Raising a lower bound a few operators at a time: 10 electrons in 8 orbitals of the molecule OC=[SiH2] with its O–C bond stretched to 3.20 Å, in a state of higher spin

The molecule CH₄OSi (SMILES OC=[SiH2]), with its O–C bond stretched from 1.39 to 3.20 Å. Bond lengths in Å: C–Si 1.76. We keep 10 electrons in 8 atom-centred combinations of RHF/6-31G* orbitals, and freeze the other 22. They are 1 = sp(O), 2 = sp(C→Si), 3 = sp(Si→C), 4 = p(O→C), 5 = p(C→O), 6 = pz(O), 7 = pz(C), 8 = pz(Si).

Let a_p and b_p remove an up and a down electron from orbital p, and E_pq = a_p†a_q + b_p†b_q. Then H = Σ h_pq E_pq + ½ Σ (pq|rs) (E_pq E_rs − δ_qr E_ps) is defined by these rounded integrals, with h_pq = h_qp and (pq|rs) = (qp|rs) = (rs|pq). Any others are set to zero. That can drop small repulsion integrals, apart from their mean field, which we add to h. With that and the rounding, this H is only a model of the active space. Energies are in millihartree.
h11 = −4616, h22 = −3219, h33 = −2263, h44 = −3985, h55 = −2987, h66 = −4081, h77 = −2868, h88 = −1965, h12 = 3, h13 = −6, h14 = −92, h15 = 3, h23 = −457, h24 = 4, h25 = −61, h34 = 9, h35 = 10, h45 = 69, h67 = 2, h78 = −90
(11|11) = 866, (11|22) = 155, (11|33) = 126, (11|44) = 689, (11|55) = 189, (11|66) = 726, (11|77) = 163, (11|88) = 114, (22|22) = 781, (22|33) = 405, (22|44) = 171, (22|55) = 569, (22|66) = 154, (22|77) = 583, (22|88) = 298, (33|33) = 451, (33|44) = 139, (33|55) = 311, (33|66) = 126, (33|77) = 324, (33|88) = 367, (44|44) = 696, (44|55) = 204, (44|66) = 658, (44|77) = 176, (44|88) = 125, (55|55) = 615, (55|66) = 184, (55|77) = 531, (55|88) = 241, (66|66) = 769, (66|77) = 160, (66|88) = 115, (77|77) = 589, (77|88) = 258, (88|88) = 378
(14|14) = 112, (16|16) = 120, (23|23) = 16, (25|25) = 69, (27|27) = 80, (28|28) = 2, (34|34) = 2, (35|35) = 9, (37|37) = 8, (38|38) = 45, (45|45) = 4, (46|46) = 36, (57|57) = 34, (78|78) = 5
(11|14) = −8, (11|15) = −2, (11|23) = 4, (11|25) = 10, (11|35) = 10, (11|45) = −17, (11|67) = −2, (22|14) = 14, (22|15) = −4, (22|23) = 29, (22|24) = −2, (22|25) = −18, (22|34) = −3, (22|35) = −5, (22|45) = −22, (33|14) = 9, (33|15) = −2, (33|23) = 30, (33|25) = −19, (33|34) = −6, (33|35) = −24, (33|45) = −4, (33|78) = 8, (44|14) = 13, (44|23) = 5, (44|25) = 11, (44|35) = 10, (44|45) = −15, (55|14) = 20, (55|15) = −4, (55|23) = 13, (55|24) = −2, (55|25) = 20, (55|35) = 18, (55|45) = −19, (55|78) = −9, (66|23) = 4, (66|25) = 10, (66|35) = 9, (66|45) = −15, (66|67) = −2, (77|14) = 15, (77|15) = −3, (77|23) = 16, (77|25) = −5, (77|34) = −2, (77|35) = 8, (77|45) = −17, (77|78) = −7, (88|14) = 7, (88|23) = 9, (88|25) = −10, (88|34) = −5, (88|35) = −17, (88|45) = −2
(14|15) = −5, (14|25) = 2, (14|35) = 2, (14|45) = 2, (16|46) = 5, (16|57) = 2, (23|25) = −4, (23|35) = −5, (23|78) = 6, (24|25) = −6, (25|34) = 4, (25|35) = 9, (25|78) = −2, (27|28) = 2, (27|37) = 11, (27|38) = 19, (27|57) = 13, (27|58) = −4, (28|37) = 3, (28|38) = 2, (34|35) = 2, (35|78) = −3, (37|38) = 13, (37|57) = 3, (37|58) = −2, (38|48) = −2, (38|58) = −3, (57|58) = −2

Here we take a higher spin than the mean field has, and keep the same orbitals and geometry.

E₀ is the lowest energy of this finite-basis H for 10 electrons with total spin 1. ⟨H⟩ is linear in the moments γ_pq = ⟨E_pq⟩ and Γ(pq|rs) = ⟨E_pq E_rs⟩ − δ_qr γ_ps, the spin-free one- and two-electron reduced density matrices (RDMs). As H is real, we can take the state to be real, with γ_pq = γ_qp and Γ(pq|rs) = Γ(rs|pq) = Γ(qp|sr). Minimizing ⟨H⟩ over all values of the moments that meet a chosen set of necessary conditions is a semidefinite program, and gives a lower bound (the variational 2-RDM method, or bootstrap).

Our operators are the excitations E_pq, the triplet excitations M_pq = √6 b_p†a_q, the singlet pairs S_pq = b_q a_p + b_p a_q, the triplet pairs T_pq = √6 a_q a_p, the hole pairs S† and T†, and c_p = √2 a_p and c†. The square roots only clear fractions. Averaging a state over all directions of its spin leaves γ and Γ unchanged, so we always do so, for trial states too. Then γ and Γ determine the averages of our operators' products. Normal ordering gives
⟨E_pq†E_rs⟩ = δ_pr γ_qs + Γ(qp|rs)
⟨M_pq†M_rs⟩ = 3δ_pr γ_qs − Γ(qp|rs) − 2Γ(qs|rp)
⟨S_pq†S_rs⟩ = Γ(pr|qs) + Γ(ps|qr)
For holes, add 2δ_pq w_rs + 2δ_rs w_pq − δ_ps w_rq − δ_rq w_ps to each Γ(pq|rs), where w = δ − γ.

The N-representability conditions that we impose are:
- Sum rules, two for the number of electrons and one for the total spin: Σ γ_pp = 10, Σ_r Γ(pq|rr) = 9γ_pq and Σ Γ(pq|qp) = −34.
- Box bounds: 0 ≤ γ_pp ≤ 2, 0 ≤ Γ(pp|qq) ≤ 4, and any other γ is within ±1 and Γ within ±2.
- ⟨A†A⟩ ≥ 0 for each single operator A above.
- The square O†O has ⟨O†O⟩ ≥ 0 for every real combination O of the operators in a chosen basis, so that their moment matrix ⟨A†B⟩ is positive semidefinite. It has a block for each type of operator, and the constant 1 counts as type E. Complete blocks give the P (S, T), Q (S†, T†) and G (E, M) conditions.

This H is small enough to diagonalize, so we do that first. To make a trial state, we take the main kets of the exact lowest state, and optimize and round their amplitudes. This trial state, which we don't normalize, gives an upper bound. In its kets, pq creates the singlet pair a_p†b_q† + a_q†b_p†, pp creates a_p†b_p†, and a lone p creates a_p†.
ψ = 50|11 22 66 78 4 5⟩ + 47|11 23 66 78 4 5⟩ + 31|11 22 66 88 4 5⟩ + 29|11 33 66 78 4 5⟩ + 27|11 23 66 77 4 5⟩ + 23|11 22 66 77 4 5⟩ + 22|11 33 66 77 4 5⟩ + 21|11 23 66 88 4 5⟩ + 11|11 33 66 88 4 5⟩ + 10|11 22 57 66 4 8⟩ + 9|11 23 57 66 4 8⟩ + 8|11 22 66 78 3 4⟩ + 7|11 22 66 77 3 4⟩ + 6|11 33 57 66 4 8⟩ − 6|11 33 66 77 2 4⟩ − 5|11 33 66 78 2 4⟩ + 4|11 27 38 66 4 5⟩ + 3|11 22 66 88 3 4⟩ − 3|11 25 66 78 3 4⟩ − 2|11 25 66 77 3 4⟩ − 2|22 44 66 78 1 5⟩ − 2|23 44 66 78 1 5⟩ − |11 28 55 66 4 7⟩ − |33 44 66 78 1 5⟩
Its energy is U ≈ −21103.668, and its correlation energy, counted from the determinant of its most occupied natural orbitals, is 52. The orbitals hold 2.00, 1.23, 0.78, 1.00, 0.98, 2.00, 1.03 and 0.97 electrons, each rounded separately. By the gap we mean U minus the lower bound, and by a gain or loss a rise or fall of the lower bound. We also solve with complete blocks beforehand, and use that bound and E₀ to judge our progress and decide when to stop.

We start from the 72 operators that come nearest to annihilating ψ, and add 36 by a quick search that, after each solve, takes the candidate with the highest estimated gain per operator. That gives this basis:
Block E: all but the constant, E11, E21, E26, E31, E34, E36, E41, E42, E46, E47, E51, E56, E71, E74, E76, E81, E84 and E86
Block M: M11, M12, M13, M14, M15, M16, M17, M18, M61, M62, M63, M64, M65, M66, M67, M68
Block S: S44, S45, S55
Block S†: all but S24†, S27†, S28†, S34†, S37†, S38†, S47†, S48†, S57†, S58†, S78† and S88†
Block T: T23, T78
Block T†: all but T24†, T25†, T27†, T28†, T34†, T35†, T37†, T38†, T45†, T47†, T48†, T57† and T58†
Block c†: c1†, c6†
The bound is then −21205.8.

At each step we look for single operators or small groups that would rule out the current minimizer, and shortlist them, mainly by cheap estimates that use ψ. We try each candidate by solving again, and keep the one that raises the bound most per operator. Those that we show or work through are picked afterwards: the winner, and a sample that favours large gains and violations. Choices are made before rounding, and ties or very near ties are broken arbitrarily. Gains, losses and computed bounds follow from the rounded gaps, so a very small gain or loss shows as zero. Moments, matrix entries, weights and other diagnostics are each rounded from unrounded values, so they can disagree in the last digits, or show as zero when small. Numbers are computed in floating point unless they are called proved. Proved bounds are rounded outwards, and the windows between them come from the printed numbers, as do percentages. By the minimizer we mean the optimal moments, taken near their analytic centre if they aren't unique.

The dual solution is a certificate: it writes ⟨H⟩ as the bound plus nonnegative terms, such as weighted squares. A term's slack is its value in ψ, so the slacks add up to the gap and show where the bound, or ψ, falls short. In a tight certificate, an operator's square can therefore have a large weight only if the operator nearly annihilates ψ. A certificate's split into squares isn't unique, so squares that we quote in different places can come from different splits. If a square averages to −v at the minimizer, forcing it up to zero should raise the bound by about kv²/2, where k is its stiffness. A new operator often gains more than that, since it allows other squares too. One extra solve gives the stiffness of every square: 1/k = gᵀ(∇²Φ)⁻¹g, where g is the gradient of that average with respect to the independent moments, and Φ = −μ Σ log det is the interior-point solver's barrier, summed over the blocks and scalar inequalities, at the central path's point with μ = gap/200.

Step 1. The gap is 102.1. We try 31 candidates, and show 9.
Terms with most slack, taking at most one from each block: the square of E88 − 0.91 E77 − 0.91 E22 + 0.87 E33 + … with weight 55 has 15; the square of S47† with weight 20 has 8; the square of S55† + 0.8 S25† + 0.52 S22† + 0.27 S77† + … with weight 27 has 5.
The off-diagonal moments that lower the minimizer's energy most, relative to ψ, are γ23 = 0.99 (0.95 in ψ; coefficient −914 in ⟨H⟩, counting every term with this moment), Γ(11|35) = −0.67 (−0.20 in ψ; coefficient 20 in ⟨H⟩), γ14 = 0.08 (0.03 in ψ; coefficient −184 in ⟨H⟩) and Γ(35|66) = −0.68 (−0.20 in ψ; coefficient 18 in ⟨H⟩).
add | lowest eigenvector of the enlarged matrix | eigenvalue −v | eigenvector's square in ψ | k | kv²/2 | gain
E42 | 0.7 E43 − 0.7 E42 + 0.1 E45 − 0.07 E32 + … | −0.89 | 0.021 | 0.27 | 0.1 | 1.1
E47 | 0.7 E48 − 0.7 E47 + … | −0.87 | 0.064 | 0.26 | 0.1 | 0.0
M58 | M17 + 0.2 M18 + 0.2 M58 + … | −0.052 | 0.053 | 43 | 0.1 | 0.2
M78 | 0.7 M15 + 0.6 M78 + 0.3 M67 + 0.2 M14 + … | −0.090 | 0.24 | 11 | <0.1 | 0.1
S57† | 0.9 S18† − 0.4 S57† + 0.2 S17† + 0.04 S46† + … | −0.058 | 0.051 | 27 | <0.1 | 0.2
S88† | 0.6 S88† + 0.5 S77† + 0.4 S22† + 0.2 S25† + … | −0.35 | 0.71 | 16 | 1.0 | 1.3
T28, T37, T58 | 0.8 T37 − 0.6 T28 + 0.3 T58 | −0.46 | 0.15 | 100 | 11 | 7.5
T35 | 0.9 T23 + 0.5 T35 + … | −0.43 | 0.14 | 70 | 6.5 | 11.7
c2, c3, c5 | 0.8 c3 − 0.6 c2 + 0.3 c5 | −0.12 | 0.052 | 970 | 7.0 | 10.1
We keep T35, which takes a triplet pair from sp(Si→C) and p(C→O). To see why T23 and T35 go together, note that T23|11 22 66 78 3 4⟩ = −T35|11 23 66 78 4 5⟩. These kets have amplitudes 8 and 47 in ψ, so they cancel in T23 + 0.17 T35. Its square averages to 0.015 in ψ, against 0.059 for T23 alone. The new certificate has T35 in the square of T23 + 0.22 T35 + …, with weight 84, and its cross terms with T35 supply all of the coefficient −38 of Γ(25|33) in ⟨H⟩.

Step 2. The gap is 90.4. We try 34 candidates, and show 13.
(a) The minimizer has Γ(78|78) = −0.36 (0.25 in ψ; coefficient 5 in ⟨H⟩), γ77 = 1.01, γ78 = 0.89, γ88 = 0.98, Γ(77|88) = 0.97, Γ(78|87) = 0.97, Γ(78|88) = 0.49 and Γ(88|88) = 0.36. For O = M78 − 0.9 M87 + 0.7 M88,
⟨O†O⟩ = [3γ88 − 2Γ(77|88) − Γ(78|87)] + 0.81[3γ77 − 2Γ(77|88) − Γ(78|87)] + 0.49[3γ88 − 3Γ(88|88)] + 5.4Γ(78|78) − 4.2Γ(78|88) − 1.26[3γ78 − 3Γ(78|88)] = 0.03 + 0.10 + 0.91 − 1.94 − 2.06 − 1.51 = −4.47, against 0.58 in ψ.
Adding M78, M87 and M88 would give the enlarged matrix the lowest eigenvalue −1.9, whose eigenvector's square has stiffness 7.3, which suggests a gain of 13. They gain 19.1, and separately they gain 0.2, 0.0 and 0.0.
(b) The minimizer has Γ(48|84) = −0.97 (−0.42 in ψ; coefficient 0 in ⟨H⟩) and γ34 = 0.14 (0.00 in ψ; coefficient 18 in ⟨H⟩). For A = E84, B = E83 and C = E82,
⟨A†A⟩ = γ44 + Γ(48|84) = 0.07
⟨A†B⟩ = γ34 + Γ(38|84) = 0.19, ⟨B†B⟩ = γ33 + Γ(38|83) = 0.29
⟨A†C⟩ = γ24 + Γ(28|84) = −0.09, ⟨B†C⟩ = γ23 + Γ(28|83) = 0.44, ⟨C†C⟩ = γ22 + Γ(28|82) = 0.93
So O = A − 0.9B + 0.5C has ⟨O†O⟩ = −0.29, against 0.63 in ψ.
Adding E84 would give eigenvalue −0.22 and stiffness 17, so we expect 0.4. It gains 0.7.
Gains from other candidates: E34 → 1.2; E42 → 0.9; E47 → 0.0; E74 → 0.0; M23 → 0.2; M58 → 0.2; M77, M78 and M87 → 16.3; S78† and S88† → 3.3; T25 → 3.8; T27, T28 and T37 → 8.3; T28 and T37 → 5.2.
We keep M78, M87 and M88. Note that M78|11 23 66 88 4 5⟩ = −M88|11 23 66 78 4 5⟩. These kets have amplitudes 21 and 47 in ψ, so they cancel in M78 + 0.45 M88. Its square averages to 0.13 in ψ, against 0.77 for M78 alone. The new certificate has M88 in the square of M78 + 0.86 M88 − 0.52 M87 + 0.16 M14 + …, with weight 10, and its cross terms with M88 supply −28 of the coefficient −180 of γ78 in ⟨H⟩.

Step 3. The gap is 71.3. We try 32 candidates, and show 13.
Terms with most slack: the square of E27 + 0.8 E72 − 0.75 E83 − 0.72 E38 + … with weight 16 has 11; the square of E47 with weight 13 has 6.
(a) The minimizer has Γ(28|73) = −0.72 (−0.38 in ψ; coefficient 6 in ⟨H⟩). For A = M87, B = M23 and C = M88,
⟨A†A⟩ = 3γ77 − 2Γ(77|88) − Γ(78|87) = 0.92
⟨A†B⟩ = −Γ(23|78) − 2Γ(28|73) = 0.86, ⟨B†B⟩ = 3γ33 − 2Γ(22|33) − Γ(23|32) = 0.51
⟨A†C⟩ = 3γ78 − 3Γ(78|88) = 1.26, ⟨B†C⟩ = −Γ(23|88) − 2Γ(28|83) = 0.13, ⟨C†C⟩ = 3γ88 − 3Γ(88|88) = 2.17
So O = A − 0.9B − 0.4C has ⟨O†O⟩ = −0.78, against 0.77 in ψ.
Adding M23 would give eigenvalue −0.50 and stiffness 17, so we expect 2.1. It gains 3.4.
(b) The minimizer has Γ(33|34) = 0.31 (0.00 in ψ; coefficient −12 in ⟨H⟩) and γ34 = 0.27 (0.00 in ψ; coefficient 18 in ⟨H⟩). For A = E33, B = E34 and C = E32,
⟨A†A⟩ = γ33 + Γ(33|33) = 1.09
⟨A†B⟩ = γ34 + Γ(33|34) = 0.58, ⟨B†B⟩ = γ44 + Γ(34|43) = 0.45
⟨A†C⟩ = γ23 + Γ(23|33) = 1.35, ⟨B†C⟩ = γ24 + Γ(23|34) = 0.11, ⟨C†C⟩ = γ22 + Γ(23|32) = 1.82
So O = A − 0.8B − 0.6C has ⟨O†O⟩ = −0.41, against 0.49 in ψ.
Adding E34 would give eigenvalue −0.39 and stiffness 17, so we expect 1.3. It gains 1.7.
(c) The minimizer has Γ(47|84) = 0 (−0.42 in ψ; coefficient 0 in ⟨H⟩), Γ(48|84) = −0.92 (−0.42 in ψ; coefficient 0 in ⟨H⟩), Γ(47|74) = −1.00 (−0.60 in ψ; coefficient 0 in ⟨H⟩), γ77 = 1.00, γ78 = 0.82 and γ88 = 0.94. For O = E47 − E48,
⟨O†O⟩ = [γ77 + Γ(47|74)] + [γ88 + Γ(48|84)] − 2[γ78 + Γ(47|84)] = 0.00 + 0.02 − 1.64 = −1.62, against 0.13 in ψ.
Adding E47 would give eigenvalue −0.83 and stiffness 0.18, so we expect 0.1. It gains 0.3. The new minimizer satisfies this square mainly by moving Γ(47|84) from 0 to −0.82.
Gains from other candidates: E11 → 1.2; E42 → 1.6; M23, M33 and M34 → 13.0; M32 → 3.2; M33 → 0.9; M52 → 0.4; M55 → 0.8; T24 → 1.1; T25 → 2.5; T28, T37 and T38 → 2.5.
We keep M23, M33 and M34.

Step 4. The gap is 58.3. We try 30 candidates, and show 11.
Slack in each block or other part of the certificate, leaving out any that rounds to zero: single operators 5, E 45, M 3, S† 3, T 1, T† 1.
(a) The minimizer has Γ(28|82) = −0.39 (−0.56 in ψ; coefficient 2 in ⟨H⟩) and Γ(27|82) = −0.45 (−0.52 in ψ; coefficient 4 in ⟨H⟩). For A = M22, B = M33, C = M78 and D = M88,
⟨A†A⟩ = 3γ22 − 3Γ(22|22) = 1.57
⟨A†B⟩ = −Γ(22|33) − 2Γ(23|32) = −1.60, ⟨B†B⟩ = 3γ33 − 3Γ(33|33) = 1.64
⟨A†C⟩ = −Γ(22|78) − 2Γ(27|82) = −0.04, ⟨B†C⟩ = −Γ(33|78) − 2Γ(37|83) = −0.08, ⟨C†C⟩ = 3γ88 − 2Γ(77|88) − Γ(78|87) = 0.75
⟨A†D⟩ = −Γ(22|88) − 2Γ(28|82) = −0.43, ⟨B†D⟩ = −Γ(33|88) − 2Γ(38|83) = 0.08, ⟨C†D⟩ = −3Γ(78|88) = −1.20, ⟨D†D⟩ = 3γ88 − 3Γ(88|88) = 2.19
So O = A + 0.9B + 0.9C + 0.6D has ⟨O†O⟩ = −0.51, against 0.18 in ψ.
Adding M22 would give eigenvalue −0.25 and stiffness 0.76, so we expect less than 0.1. It gains 4.1.
(b) The minimizer has Γ(24|43) = 0 (−0.47 in ψ; coefficient 0 in ⟨H⟩), Γ(24|42) = −1.00 (−0.64 in ψ; coefficient 0 in ⟨H⟩), γ22 = 1.22, γ23 = 0.95, γ33 = 0.80 and Γ(34|43) = −0.64. For O = E42 − E43,
⟨O†O⟩ = [γ22 + Γ(24|42)] + [γ33 + Γ(34|43)] − 2[γ23 + Γ(24|43)] = 0.22 + 0.16 − 1.90 = −1.52, against 0.04 in ψ.
Adding E42 would give eigenvalue −0.86 and stiffness 0.16, so we expect 0.1. It gains 1.9.
Gains from other candidates: E34 → 2.1; E47 → 0.7; E84 → 1.8; M24 → 0.0; M28, M82 and M83 → 2.3; M55 → 3.2; S33 → 0.2; S88† → 1.4; T25 → 1.1.
We keep M22, which flips the spin in sp(C→Si). The sum M22 + M33 is √6 times the spin-lowering operator of sp(C→Si) and sp(Si→C) together, whose spins largely cancel: its square averages to 0.088 in ψ, against 1.6 for M22 alone. The new certificate has M22 in the square of M33 + 0.66 M22 + 0.61 M23 + 0.1 M15 + …, with weight 35, and its cross terms with M22 supply −4.3 of the coefficient −8 of Γ(15|22) in ⟨H⟩.

Step 5. The gap is 54.2. We try 30 candidates, and show 8.
Off the diagonal, the energy is lowered most by Γ(11|45) = 0.66 (0.00 in ψ; coefficient −34 in ⟨H⟩), Γ(22|45) = 0.49 (0.00 in ψ; coefficient −44 in ⟨H⟩), Γ(45|66) = 0.66 (0.00 in ψ; coefficient −30 in ⟨H⟩) and Γ(45|77) = 0.28 (0.00 in ψ; coefficient −34 in ⟨H⟩).
add | eigenvector | −v | in ψ | k | kv²/2 | gain
E42 | 0.7 E43 − 0.7 E42 − 0.1 E23 + 0.09 E45 + … | −0.85 | 0.067 | 0.15 | 0.1 | 2.4
E84 | 0.6 E84 − 0.5 E83 − 0.3 E85 + 0.2 E82 + … | −0.30 | 0.28 | 20 | 0.9 | 2.1
M44 | 0.5 M44 + 0.5 M23 − 0.4 M22 + 0.4 M87 + … | −0.90 | 0.73 | 0.061 | <0.1 | 4.7
M55 | 0.5 M33 + 0.5 M23 + 0.3 M88 + 0.2 M55 + … | −0.12 | 0.070 | 120 | 0.9 | 3.3
S34 | 0.8 S55 + 0.6 S34 − 0.2 S45 + 0.09 S44 | −0.17 | 0.15 | 19 | 0.3 | 0.3
S34† | 0.6 S34† + 0.6 S44† + 0.3 S14† + 0.3 S55† + … | −0.46 | 0.30 | 1.7 | 0.2 | 1.7
T25 | 0.8 T35 − 0.5 T25 + 0.2 T23 − 0.1 T78 | −0.065 | 0.031 | 220 | 0.5 | 1.0
T45† | 0.7 T14† − 0.6 T15† + 0.2 T23† − 0.2 T45† + … | −0.027 | 0.058 | 200 | 0.1 | 0.4
We keep M44, which flips the spin in p(O→C). The new certificate has M44 in the square of M22 + 0.87 M33 + 0.82 M88 − 0.28 M44 + …, with weight 8.0.

Step 6. The gap is 49.5. We try 31 candidates, and show 10.
Terms with most slack: the square of E25 + 0.65 E12 + 0.6 E52 − 0.46 E88 + … with weight 30 has 7; the square of M33 + 0.68 M22 + 0.6 M23 + 0.47 M88 + … with weight 30 has 5; the square of S47† with weight 7.3 has 2.9.
(a) The minimizer has Γ(34|53) = −0.43 (0.00 in ψ; coefficient 4 in ⟨H⟩) and Γ(25|43) = −0.32 (0.00 in ψ; coefficient 8 in ⟨H⟩). For A = E24, B = E25, C = E34 and D = E35,
⟨A†A⟩ = γ44 + Γ(24|42) = 0.30
⟨A†B⟩ = γ45 + Γ(24|52) = 0.18, ⟨B†B⟩ = γ55 + Γ(25|52) = 0.23
⟨A†C⟩ = Γ(24|43) = −0.47, ⟨B†C⟩ = Γ(25|43) = −0.32, ⟨C†C⟩ = γ44 + Γ(34|43) = 0.70
⟨A†D⟩ = Γ(24|53) = −0.31, ⟨B†D⟩ = Γ(25|53) = −0.43, ⟨C†D⟩ = γ45 + Γ(34|53) = −0.20, ⟨D†D⟩ = γ55 + Γ(35|53) = 0.91
So O = A + B + C + 0.8D has ⟨O†O⟩ = −0.91, against 0.068 in ψ.
Adding E34 would give eigenvalue −0.47 and stiffness 25, so we expect 2.8. It gains 3.5.
(b) The minimizer has Γ(48|84) = −0.88 (−0.42 in ψ; coefficient 0 in ⟨H⟩), Γ(47|74) = −1.01 (−0.60 in ψ; coefficient 0 in ⟨H⟩), Γ(47|84) = −0.22 (−0.42 in ψ; coefficient 0 in ⟨H⟩), Γ(44|77) = 1.07, Γ(44|78) = 0.76 and Γ(44|88) = 0.96. For O = S47 − S48,
⟨O†O⟩ = [Γ(44|77) + Γ(47|74)] + [Γ(44|88) + Γ(48|84)] − 2[Γ(44|78) + Γ(47|84)] = 0.06 + 0.08 − 1.08 = −0.94, against 0.13 in ψ.
Adding S47 and S48 would give eigenvalue −0.47 and stiffness 9.3, so we expect 1.0. They gain 1.4, though neither helps alone.
Gains from other candidates: E42 → 3.2; E74 → 0.1; M24 → 1.1; M42, M43 and M77 → 4.0; M55 → 2.6; S34† → 2.7; T24 → 2.3; T25†, T34† and T35† → 2.1.
We keep E34, which moves an electron from p(O→C) to sp(Si→C). The operator E34 + 1.3 E24 puts an electron into the bonding combination of sp(Si→C) and sp(C→Si), φ3 + 1.3φ2 (where φ_p is orbital p), which already holds 1.98 electrons. So its square averages to only 0.021 in ψ, against 0.62 for E34 alone.

Step 7. The gap is 46.0. We try 31 candidates, and show 12.
(a) The minimizer has Γ(24|43) = −0.26 (−0.47 in ψ; coefficient 0 in ⟨H⟩), Γ(34|43) = −0.63 (−0.38 in ψ; coefficient 2 in ⟨H⟩), γ22 = 1.22, γ23 = 0.94, γ33 = 0.80 and Γ(24|42) = −0.51. For O = E43 − 0.7 E42,
⟨O†O⟩ = [γ33 + Γ(34|43)] + 0.49[γ22 + Γ(24|42)] − 1.4[γ23 + Γ(24|43)] = 0.17 + 0.35 − 0.95 = −0.43, against 0.022 in ψ.
Adding E42 would give eigenvalue −0.47 and stiffness 23, so we expect 2.5. It gains 2.9.
(b) The minimizer has Γ(48|84) = −0.87 (−0.42 in ψ; coefficient 0 in ⟨H⟩), Γ(47|84) = −0.21 (−0.42 in ψ; coefficient 0 in ⟨H⟩), Γ(47|74) = −1.01 (−0.60 in ψ; coefficient 0 in ⟨H⟩), γ77 = 1.01, γ78 = 0.78 and γ88 = 0.92. For O = E47 − E48,
⟨O†O⟩ = [γ77 + Γ(47|74)] + [γ88 + Γ(48|84)] − 2[γ78 + Γ(47|84)] = 0.00 + 0.05 − 1.14 = −1.09, against 0.13 in ψ.
Adding E47 would give eigenvalue −0.63 and stiffness 1.8, so we expect 0.4. It gains 2.5.
Gains from other candidates: M24 → 1.6; M53 → 1.1; M55 → 2.8; M77 → 1.8; S24, S25 and S34 → 2.2; S24 and S34 → 1.8; S34 → 0.3; S24† → 1.1; T25 → 0.8; T25† → 0.1.
We keep E42, which moves an electron from sp(C→Si) to p(O→C). The operator E42 − 1.3 E43 takes an electron from the antibonding combination of sp(C→Si) and sp(Si→C), φ2 − 1.3φ3, which holds only 0.04 electrons. So its square averages to only 0.027 in ψ, against 0.59 for E42 alone. The new certificate has E42 in the square of E12 − 0.67 E25 − 0.63 E43 + 0.61 E42 − 0.25 E22 + …, with weight 11, and its cross terms with E42 supply −3.2 of the coefficient −4 of Γ(22|24) in ⟨H⟩.

Step 8. The gap is 43.1. We try 31 candidates, and show 9.
(a) The minimizer has Γ(48|84) = −0.88 (−0.42 in ψ; coefficient 0 in ⟨H⟩), Γ(47|74) = −1.01 (−0.60 in ψ; coefficient 0 in ⟨H⟩), Γ(47|84) = −0.27 (−0.42 in ψ; coefficient 0 in ⟨H⟩), Γ(44|77) = 1.08, Γ(44|78) = 0.76 and Γ(44|88) = 0.96. For O = S47 − S48,
⟨O†O⟩ = [Γ(44|77) + Γ(47|74)] + [Γ(44|88) + Γ(48|84)] − 2[Γ(44|78) + Γ(47|84)] = 0.07 + 0.08 − 0.98 = −0.83, against 0.13 in ψ.
Adding S47 and S48 would give eigenvalue −0.42 and stiffness 7.6, so we expect 0.7. They gain 0.9, though neither helps alone.
(b) The minimizer has Γ(35|53) = −0.09 (−0.32 in ψ; coefficient 9 in ⟨H⟩). For A = M23, B = M33 and C = M55,
⟨A†A⟩ = 3γ33 − 2Γ(22|33) − Γ(23|32) = 0.749
⟨A†B⟩ = −3Γ(23|33) = −1.085, ⟨B†B⟩ = 3γ33 − 3Γ(33|33) = 1.63
⟨A†C⟩ = −Γ(23|55) − 2Γ(25|53) = −0.09, ⟨B†C⟩ = −Γ(33|55) − 2Γ(35|53) = −0.61, ⟨C†C⟩ = 3γ55 − 3Γ(55|55) = 2.79
So O = A + 0.7B + 0.2C has ⟨O†O⟩ = −0.067, against 0.10 in ψ.
Adding M55 would give eigenvalue −0.088 and stiffness 220, so we expect 0.9. It gains 2.7.
(c) The minimizer has γ77 = 1.01, γ78 = 0.77 and γ88 = 0.93. For O = E47 − E48,
⟨O†O⟩ = [γ77 + Γ(47|74)] + [γ88 + Γ(48|84)] − 2[γ78 + Γ(47|84)] = 0.00 + 0.05 − 1.00 = −0.95, against 0.13 in ψ.
Adding E47 would give eigenvalue −0.55 and stiffness 1.9, so we expect 0.3. It gains 2.0.
Gains from other candidates: E74 → 0.4; M52 → 0.4; S34 → 0.5; S78 and S88 → 1.1; S88† → 1.1; T25 → 0.8.
We keep M55, which flips the spin in p(C→O).

Step 9. The gap is 40.4. We try 31 candidates, and show 7.
Off the diagonal, the energy is lowered most by Γ(11|45) = 0.58 (0.00 in ψ; coefficient −34 in ⟨H⟩), Γ(22|45) = 0.43 (0.00 in ψ; coefficient −44 in ⟨H⟩), Γ(45|66) = 0.58 (0.00 in ψ; coefficient −30 in ⟨H⟩) and Γ(45|77) = 0.24 (0.00 in ψ; coefficient −34 in ⟨H⟩).
add | eigenvector | −v | in ψ | k | kv²/2 | gain
E47 | 0.7 E47 − 0.6 E48 − 0.3 E75 − 0.1 E38 + … | −0.52 | 0.063 | 1.6 | 0.2 | 1.8
E74 | 0.7 E74 − 0.5 E75 − 0.4 E57 − 0.2 E83 + … | −0.37 | 0.23 | 0.19 | <0.1 | 0.3
E84 | 0.6 E84 − 0.4 E85 − 0.3 E83 − 0.3 E28 + … | −0.28 | 0.28 | 12 | 0.5 | 0.9
M25 | 0.5 M22 + 0.4 M33 + 0.3 M78 − 0.3 M25 + … | −0.082 | 0.10 | 65 | 0.2 | 2.0
M32 | 0.6 M22 + 0.5 M32 − 0.4 M23 − 0.3 M33 + … | −0.059 | 0.034 | 170 | 0.3 | 1.5
M77 | 0.6 M77 + 0.4 M33 + 0.4 M88 − 0.4 M44 + … | −0.25 | 0.59 | 1.3 | <0.1 | 2.4
S88† | 0.7 S55† + 0.5 S88† + 0.3 S45† − 0.2 S77† + … | −0.21 | 0.069 | 13 | 0.3 | 1.2
We keep M77, which flips the spin in pz(C). Note that M87|11 23 66 77 4 5⟩ = −M77|11 23 66 78 4 5⟩. These kets have amplitudes 27 and 47 in ψ, so they cancel in M87 + 0.57 M77. Its square averages to 0.13 in ψ, against 0.95 for M87 alone. The new certificate has M77 in the square of M77 − 0.67 M78 + 0.66 M87 + 0.58 M33 + …, with weight 7.2, and its cross terms with M77 supply −29 of the coefficient −180 of γ78 in ⟨H⟩.

Step 10. The gap is 38.0. We try 29 candidates.
As a check, we then solve for each operator not yet in block M, with these gains: M21 → 0.1; M24 → 0.1; M25 → 1.7; M26 → 0.0; M27 → 0.0; M28 → 0.0; M31 → 0.0; M32 → 1.5; M35 → 1.1; M36 → 0.0; M37 → 0.1; M38 → 0.1; M41 → 0.2; M42 → 0.3; M43 → 0.4; M45 → 0.2; M46 → 0.0; M47 → 0.2; M48 → 0.1; M51 → 0.1; M52 → 0.6; M53 → 0.8; M54 → 0.2; M56 → 0.0; M57 → 0.1; M58 → 0.1; M71 → 0.0; M72 → 0.1; M73 → 0.1; M74 → 0.0; M75 → 0.0; M76 → 0.1; M81 → 0.0; M82 → 0.1; M83 → 0.1; M84 → 0.0; M85 → 0.0; M86 → 0.1.
The best of these is also the best of our candidates. We keep M25, which moves an electron from p(C→O) to sp(C→Si) and flips its spin. The new certificate has M25 in the square of M33 + 0.74 M22 + 0.41 M23 − 0.18 M25 + …, with weight 37, and its cross terms with M25 supply −30 of the coefficient −122 of γ25 in ⟨H⟩.

Step 11. The gap is 36.3. We try 30 candidates, and show 9.
Terms with most slack: the square of M77 + 0.62 M87 − 0.58 M78 + 0.49 M12 + … with weight 6.0 has 6; the square of E83 + 0.68 E73 + 0.66 E38 − 0.6 E48 + … with weight 12 has 6.
(a) The minimizer has Γ(48|84) = −0.88 (−0.42 in ψ; coefficient 0 in ⟨H⟩), Γ(47|74) = −0.93 (−0.60 in ψ; coefficient 0 in ⟨H⟩), γ77 = 1.02, γ78 = 0.75, γ88 = 0.93 and Γ(47|84) = −0.40. For O = E47 − E48,
⟨O†O⟩ = [γ77 + Γ(47|74)] + [γ88 + Γ(48|84)] − 2[γ78 + Γ(47|84)] = 0.09 + 0.05 − 0.70 = −0.56, against 0.13 in ψ.
Adding E47 would give eigenvalue −0.39 and stiffness 1.4, so we expect 0.1. It gains 1.2.
(b) The minimizer has Γ(58|58) = −0.206 (0.00 in ψ; coefficient 0 in ⟨H⟩), γ55 = 0.993, γ88 = 0.932, Γ(55|55) = 0.072 and Γ(88|88) = 0.20. For O = S55† + 0.6 S88†,
⟨O†O⟩ = [4 − 4γ55 + 2Γ(55|55)] + 0.36[4 − 4γ88 + 2Γ(88|88)] + 2.4Γ(58|58) = 0.172 + 0.242 − 0.494 = −0.080, against 0.28 in ψ.
Adding S88† would give eigenvalue −0.26 and stiffness 10, so we expect 0.3. It gains 1.3.
(c) The minimizer has Γ(22|78) = 0.87 (1.05 in ψ; coefficient 0 in ⟨H⟩) and Γ(23|23) = 0.36 (0.39 in ψ; coefficient 16 in ⟨H⟩). For A = M22, B = M32, C = M23 and D = M78,
⟨A†A⟩ = 3γ22 − 3Γ(22|22) = 1.605
⟨A†B⟩ = −3Γ(22|23) = −1.796, ⟨B†B⟩ = 3γ22 − 2Γ(22|33) − Γ(23|32) = 2.055
⟨A†C⟩ = 3γ23 − 3Γ(22|23) = 1.014, ⟨B†C⟩ = −3Γ(23|23) = −1.073, ⟨C†C⟩ = 3γ33 − 2Γ(22|33) − Γ(23|32) = 0.74
⟨A†D⟩ = −Γ(22|78) − 2Γ(27|82) = 0.015, ⟨B†D⟩ = −Γ(23|78) − 2Γ(28|73) = 0.200, ⟨C†D⟩ = −Γ(23|87) − 2Γ(27|83) = −0.04, ⟨D†D⟩ = 3γ88 − 2Γ(77|88) − Γ(78|87) = 0.92
So O = A + 0.7B − 0.4C − 0.2D has ⟨O†O⟩ = −0.026, against 0.051 in ψ.
Adding M32 would give eigenvalue −0.084 and stiffness 66, so we expect 0.2. It gains 2.3.
Gains from other candidates: E74 → 0.2; E84 → 0.9; M52 → 0.3; S34 → 0.4; S77 → 0.9; T24 → 0.5.
We keep M32, which moves an electron from sp(C→Si) to sp(Si→C) and flips its spin. The operator M32 − 1.3 M33 takes an electron from the antibonding combination of sp(C→Si) and sp(Si→C), φ2 − 1.3φ3, which holds only 0.04 electrons. So its square averages to only 0.20 in ψ, against 2.1 for M32 alone. The new certificate has M32 in the square of M33 − 0.62 M32 + 0.49 M23 + 0.19 M78 + …, with weight 44, and its cross terms with M32 supply −165 of the coefficient −914 of γ23 in ⟨H⟩.

Step 12. The gap is 34.0. We try 29 candidates, and show 10.
add | eigenvector | −v | in ψ | k | kv²/2 | gain
1 | 0.3 E22 + 0.3 E87 + 0.3 E77 − 0.7 + … | −0.0035 | 0.025 | 15000 | 0.1 | 1.5
E11 | 0.6 E11 − 0.4 E22 − 0.3 E87 − 0.3 E32 + … | −0.029 | 0.042 | 510 | 0.2 | 1.5
E47 | 0.7 E47 − 0.6 E48 − 0.3 E75 − 0.1 E85 + … | −0.34 | 0.073 | 1.4 | 0.1 | 1.0
E81 | 0.5 E27 − 0.5 E28 + 0.4 E37 − 0.09 E81 + … | −0.0085 | 0.016 | 180 | <0.1 | 0.1
E84 | 0.6 E84 − 0.3 E85 − 0.3 E83 + 0.3 E27 + … | −0.30 | 0.27 | 14 | 0.6 | 0.9
M52, M53 | 0.6 M53 − 0.4 M52 − 0.4 M88 + 0.3 M44 + … | −0.17 | 0.44 | 36 | 0.5 | 1.5
S34 | 0.8 S55 + 0.4 S34 − 0.4 S45 + 0.3 S44 | −0.067 | 0.065 | 62 | 0.1 | 0.3
S77 | 0.5 S55 − 0.5 S45 + 0.5 S77 + 0.5 S44 | −0.17 | 0.14 | 18 | 0.3 | 0.7
S88† | 0.7 S55† + 0.5 S88† + 0.3 S45† + 0.2 S22† + … | −0.20 | 0.078 | 12 | 0.2 | 0.9
T24 | T23 + 0.3 T35 − 0.08 T78 − 0.07 T24 | −0.0089 | 0.027 | 510 | <0.1 | 0.1
We keep the constant.

Step 13. The gap is 32.5. We try 48 candidates, and show 5.
Gains from some candidates: E47 → 0.9; E74 → 0.0; E84 → 0.8; S88 → 0.1; S78† → 0.9.
A larger group can help where its members can't. So when progress is slow, we may also add many of a block's operators at once, and repeatedly drop those that the certificate needs least. Of the groups along the way that are small enough for one step (never over 14) and keep over 15% of the gain that the pruning starts with, we take the one that gains most per operator. Blocks that are hardly violated or lack fewer than four operators are left out. A dash means that the operators added gain too little to be worth pruning, or that pruning left no such group.
block | lowest eigenvalue if complete | missing operators | gain from all | group left by pruning | its gain | per operator
E | −0.56 | 16 | 8.4 | E47, E74, E84 | 7.9 | 2.6
M | −0.53 | 36 | 8.3 | M28, M35, M42, M43, M45, M52, M53, M72, M73, M82, M83 | 5.9 | 0.54
S | −0.54 | 33 | 8.4 | S22, S23, S77, S78, S88 | 3.6 | 0.72
S† | −0.35 | 12 | 8.0 | S24†, S27†, S28†, S34†, S37†, S38†, S47†, S48†, S57†, S58†, S78†, S88† | 8.0 | 0.67
T | −0.091 | 25 | 1.3 | – | – | –
T† | −0.11 | 13 | 2.5 | T24†, T27†, T28†, T34†, T37†, T38†, T45† | 1.9 | 0.27
We keep E47, E74 and E84.

Step 14. The gap is 24.55. We try 29 candidates, and show 7.
Slack by part: E 18.0, M 3.6, S 0.1, S† 2.8, T† 0.1.
Terms with most slack: the square of E83 − 0.63 E82 + 0.55 E73 − 0.54 E27 + … with weight 35 has 3.6; the square of S23† + 0.92 S55† + 0.76 S22† + 0.6 S33† + … with weight 18 has 2.2; the square of M33 + 0.38 M22 + 0.37 M23 − 0.35 M32 + … with weight 64 has 1.9.
Off the diagonal, the energy is lowered most by Γ(11|45) = 0.40 (0.00 in ψ; coefficient −34 in ⟨H⟩), Γ(22|45) = 0.28 (0.00 in ψ; coefficient −44 in ⟨H⟩), Γ(45|66) = 0.40 (0.00 in ψ; coefficient −30 in ⟨H⟩) and Γ(14|41) = −1.06 (−1.00 in ψ; coefficient 112 in ⟨H⟩).
add | eigenvector | −v | in ψ | k | kv²/2 | gain
E46 | 0.5 E83 + 0.4 E57 + 0.4 E73 + 0.1 E46 + … | −0.018 | 0.051 | 16 | <0.01 | 0.01
M53 | 0.7 M33 + 0.4 M23 + 0.4 M22 − 0.1 M53 + … | −0.010 | 0.029 | 1900 | 0.10 | 0.38
S77, S78, S88 | 0.6 S88 − 0.6 S78 + 0.5 S77 + 0.3 S55 + … | −0.20 | 0.011 | 39 | 0.78 | 0.97
S48† | 0.7 S56† + 0.6 S46† + 0.2 S17† − 0.2 S48† + … | −0.017 | 0.028 | 16 | <0.01 | 0.01
S78† | 0.6 S77† + 0.4 S23† + 0.3 S22† + 0.3 S78† + … | −0.060 | 0.035 | 150 | 0.27 | 0.77
S88† | 0.6 S22† + 0.5 S55† + 0.5 S23† + 0.3 S88† + … | −0.040 | 0.088 | 85 | 0.07 | 0.35
T45† | 0.8 T15† − 0.5 T14† − 0.2 T23† + 0.08 T45† + … | −0.0077 | 0.0077 | 1800 | 0.05 | 0.21
We keep S78†, which puts a singlet pair into pz(C) and pz(Si). Note that S77†|11 23 66 88 4 5⟩ = −S78†|11 23 66 78 4 5⟩. These kets have amplitudes 21 and 47 in ψ, so they cancel in S77† + 0.45 S78†. Its square averages to 0.036 in ψ, against 0.47 for S77† alone. The new certificate has S78† in the square of S23† + 0.9 S22† + 0.64 S77† + 0.5 S33† + 0.23 S78† + …, with weight 14, and its cross terms with S78† supply 6.1 of the coefficient 26 of Γ(37|38) in ⟨H⟩.

With 20 operators added, the bound is −21127.45 and the gap is 23.78. We stop here to keep the program small.

To judge what completing one block would gain, we can add up kv²/2 over the negative eigenvectors that it would have at the last minimizer:
block | lowest eigenvalue | Σ kv²/2 | gain
E | −0.020 | 0.02 | 0.52
M | −0.41 | 3.1 | 7.05
S | −0.35 | 4.0 | 7.25
S† | −0.42 | 5.2 | 5.54
T | −0.061 | 0.82 | 0.94
T† | −0.12 | 2.7 | 2.78
Completing every block, which gives all of P, Q and G, would leave a gap of 13.58. Adding the T1 and T2 conditions as well, ⟨O†O + OO†⟩ ≥ 0 for every cubic O, would leave 4.19.

To see which of the first 13 choices still matter, we take each out of the final basis in turn:
operators | gain when added | loss if removed now
T35 | 11.7 | 0.00
M78, M87, M88 | 19.1 | 17.2
M23, M33, M34 | 13.0 | 9.4
M22 | 4.1 | 1.77
M44 | 4.7 | 0.22
E34 | 3.5 | 3.13
E42 | 2.9 | 2.54
M55 | 2.7 | 3.52
M77 | 2.4 | 1.24
M25 | 1.7 | 2.54
M32 | 2.3 | 2.87
1 | 1.5 | 1.64
E47, E74, E84 | 7.9 | 7.8

Call an orbital full if it holds over 1.5 electrons in ψ, empty if under 0.5, and otherwise half-full. This is what the bound loses when a whole class of operators is taken out of the basis, leaving aside the constant and any linear operators:
block | takes electrons from | puts them into | operators | loss
E | half-full | full | 12 | 98.3
E | full | full | 3 | 0.08
E | half-full | half-full | 36 | 1760
M | full | full | 4 | 0.22
M | half-full | full | 12 | 0.70
M | half-full | half-full | 12 | 30.9
S | half-full, half-full | – | 3 | 0.90
S† | – | full, full | 3 | 318
S† | – | full, half-full | 12 | 2.00
S† | – | half-full, half-full | 10 | 341
T | half-full, half-full | – | 3 | 0.00
T† | – | full, half-full | 12 | 1.64
T† | – | full, full | 1 | 0.04
T† | – | half-full, half-full | 2 | 0.00

The sum-of-squares certificate for the conditions that we chose, rounded to rational numbers and verified in exact arithmetic, proves E₀ ≥ −21127.45. These are some of its main squares:
weight | operator | slack
408 | E33 + 0.54 E22 + 0.43 E88 − 2.5 + … | 0.5
253 | E22 + 0.66 E77 + 0.61 E55 − 2.53 + … | 2.0
119 | E88 + 0.32 E77 − 0.21 E87 − 1.49 + … | 0.5
73 | M33 + 0.54 M23 − 0.41 M32 + 0.2 M22 + … | 1.7
60 | E27 + 0.39 E37 + 0.37 E72 + 0.33 E38 + … | 1.0
16 | M22 − 0.53 M23 + 0.53 M32 + 0.4 M78 + … | 0.5

With the trial state, we have proved −21127.45 ≤ E₀ ≤ −21103.66, a window of 23.79, or 46% of ψ's correlation energy. Our earlier diagonalization gave E₀ ≈ −21106.83, so the lower bound is off by 20.62 and the upper by 3.17.